Lehmann's bounds on two ¹A₁g levels of two electrons on five charges 2/3 (centred square, R = 2.5 bohr)

Two electrons move in the continuum around fixed point charges: X(2), X(3), X(4) and X(5) go round a square, at a distance R from X(1) at its centre, where R = 2.5. In atomic units Ĥ = h₁ + h₂ + 1/r₁₂, with h = −∇²/2 − (2/3)/r_X(1) − (2/3)/r_X(2) − (2/3)/r_X(3) − (2/3)/r_X(4) − (2/3)/r_X(5). Energies omit the Coulomb energy among the centres, 4·(4/9)/2.5 + 4·(4/9)/3.536 + 2·(4/9)/5 ≈ 1.392. The point group is D4h, with X(1) at (0, 0, 0) and X(2) at (2.50, 0, 0) and the others placed by symmetry. In the sector ¹A₁g (totally symmetric), the levels are E₀ ≤ E₁ ≤ …, with each multiplet counted once. Enclose the lowest few together.

Energy bounds are rounded outwards (lower ones and ρ down, upper ones up), and certified gaps are rounded up. The height above E₀ and its percentage come from the printed bounds.

The states of h below −0.268 are counted by the eigenvalues above 1 of its Birman–Schwinger kernel. Expanding that in 1425 Sturmians, with a bound on the rest, shows that eigenvalue number 29 is at most 0.969, so there are only 28: 5×a₁g + 5×eu + 2×b₁g + 3×a₂u + 2×b₂g + 2×eg + b₂u + b₁u. Gaussian orbitals |i⟩ approximate those, and 2×eu + 2×a₁g + b₂g + eg more allow for correlation. Bounds on their residuals prove h ≥ Σ eᵢ|i⟩⟨i| − 0.268(1 − P), where P projects on all 37. These are the main ones used below, with their radius about the centre of charge, their mean inverse distance from each kind of centre (which shows where they sit) and their e:

orbital | √⟨r²⟩ | ⟨1/r_X(1)⟩ | ⟨1/r_X(2)⟩ | e
1a₁g | 1.96 | 0.78 | 0.41 | −1.2645
1eu | 2.84 | 0.42 | 0.42 | −0.9389
1b₁g | 3.31 | 0.35 | 0.42 | −0.7340
2a₁g | 3.5 | 0.55 | 0.34 | −0.7007
3a₁g | 4.4 | 0.27 | 0.25 | −0.5080
4a₁g | 6.7 | 0.27 | 0.20 | −0.3864
5a₁g | 8.0 | 0.17 | 0.16 | −0.3009

Without repulsion a configuration has its bare energy, the sum of its e. A state with an electron outside P is only known to lie above −1.2645 − 0.268 = −1.5325, a ceiling on every bound from these orbitals. Bazley's projection restores part of the repulsion: by Cauchy–Schwarz, 1/r₁₂ is at least the operator that is (Q r₁₂ Q)⁻¹ on a set Q of configurations and 0 elsewhere, so that replacement lowers every level.

Alone in Q, a configuration is lifted by 1/⟨r₁₂⟩, which is less than its true ⟨1/r₁₂⟩, while the others stay at their bare energies. The lowest few are:

sector | configuration | bare | ⟨r₁₂⟩ | bare + 1/⟨r₁₂⟩ | ⟨1/r₁₂⟩
¹A₁g | (1a₁g)² | −1.2645 − 1.2645 = −2.5290 | 2.528 | −2.13 | 0.517
¹A₁g | 1a₁g 2a₁g | −1.2645 − 0.7007 = −1.9652 | 3.564 | −1.68 | 0.435
¹A₁g | (1eu)² | −0.9389 − 0.9389 = −1.8778 | 3.574 | −1.60 | 0.413
¹A₁g | 1a₁g 3a₁g | −1.2645 − 0.5080 = −1.7725 | 4.515 | −1.55 | 0.271
¹A₁g | 1a₁g 4a₁g | −1.2645 − 0.3864 = −1.6509 | 6.467 | −1.50 | 0.220
¹A₁g | 1a₁g 5a₁g | −1.2645 − 0.3009 = −1.5654 | 7.784 | −1.44 | 0.164
¹A₁g | (1b₁g)² | −0.7340 − 0.7340 = −1.4680 | 4.284 | −1.23 | 0.327

That projection supplies a ρ ≤ Eₙ. Take the lowest n Ritz functions ψ of K correlated Gaussians, with upper bounds λ and residuals r = (Ĥ − λ)ψ. If their matrix of (Ĥ − x)(Ĥ − ρ) has k negative eigenvalues, then at least k levels lie between x and ρ, so Eₙ₋ₖ > x. That is Lehmann's bound. Even with half its kinetic energy, h is certified to stay above −1.56. So with T the electrons' kinetic energy and any s > 0, Ĥ + c ≥ (T + s)/2 for c = 3.12 + s/2. Dividing the product by Ĥ + c gives a weighted bound, in which (ρ + c)μ takes the place of ‖r‖² when x is near λ, for a certified μ ≥ 2⟨r|(T + s)⁻¹|r⟩. For comparison, "one by one" estimates the gap from applying that to single functions from the top down, each taking as its ρ the better of the result for the level above and Bazley's bound on it.

¹A₁g has 7·8/2 (a₁g⊗a₁g) + 7·8/2 (eu⊗eu) + 2·3/2 (b₁g⊗b₁g) + 3·4/2 (a₂u⊗a₂u) + 3·4/2 (b₂g⊗b₂g) + 3·4/2 (eg⊗eg) + 1·2/2 (b₂u⊗b₂u) + 1·2/2 (b₁u⊗b₁u) = 79 configurations. With Q made from the lowest orbitals:

orbitals | size of Q | E₀ ≥ | E₁ ≥ | E₂ ≥
1 | 1 | −2.1335 | −1.9652 | −1.8778
3 | 2 | −2.1250 | −1.9652 | −1.7725
4 | 3 | −2.1246 | −1.9652 | −1.7725
5 | 4 | −2.1227 | −1.9652 | −1.7725
7 | 7 | −2.1133 | −1.7725 | −1.6533
12 | 13 | −2.1117 | −1.6509 | −1.6488
17 | 24 | −2.1096 | −1.6468 | −1.5669
28 | 47 | −2.1089 | −1.6454 | −1.5656
32 | 62 | −2.1062 | −1.6397 | −1.5649
37 | 79 | −2.1033 | −1.6349 | −1.5631

Take n = 2, ρ = −1.564, s = 0.5 and c = 3.37. In brackets is each Ritz value's gap to its weighted lower bound, with both rounded outwards:

K | λ₀ | λ₁ | seconds
8 | −2.083 (0.205) | −1.608 (0.553) | 0.4
16 | −2.091 (0.022) | −1.618 (0.236) | 1.1
32 | −2.0934 (0.0042) | −1.621 (0.055) | 3.2
64 | −2.09386 (0.00062) | −1.6224 (0.0077) | 13
128 | −2.093919 (0.000068) | −1.62256 (0.00093) | 52
256 | −2.0939258 (0.0000075) | −1.62257 (0.00012) | 200

At K = 256, the certified gaps compare with the estimates from the matrix's diagonal alone:

level | ‖r‖²/(ρ − λ) | unweighted gap | μ(ρ + c)/(ρ − λ) | weighted gap | one by one
E₀ | 0.00444/0.5299258 ≈ 0.0084 | 0.0085 | 2.19×10⁻⁶·1.806/0.5299258 ≈ 7.5×10⁻⁶ | 0.0000075 | 8.1×10⁻⁶
E₁ | 0.00363/0.05857 ≈ 0.062 | 0.063 | 3.55×10⁻⁶·1.806/0.05857 ≈ 0.00011 | 0.00012 | 0.00011

level | leading configurations (uncertified) | best enclosure | height above E₀
E₀ | (1a₁g)² 89%, 1a₁g 2a₁g 6% | [−2.0939333, −2.0939258] | —
E₁ | 1a₁g 2a₁g 61%, 1a₁g 4a₁g 20% | [−1.62269, −1.62257] | [0.4712358, 0.4713633] (±0.014%)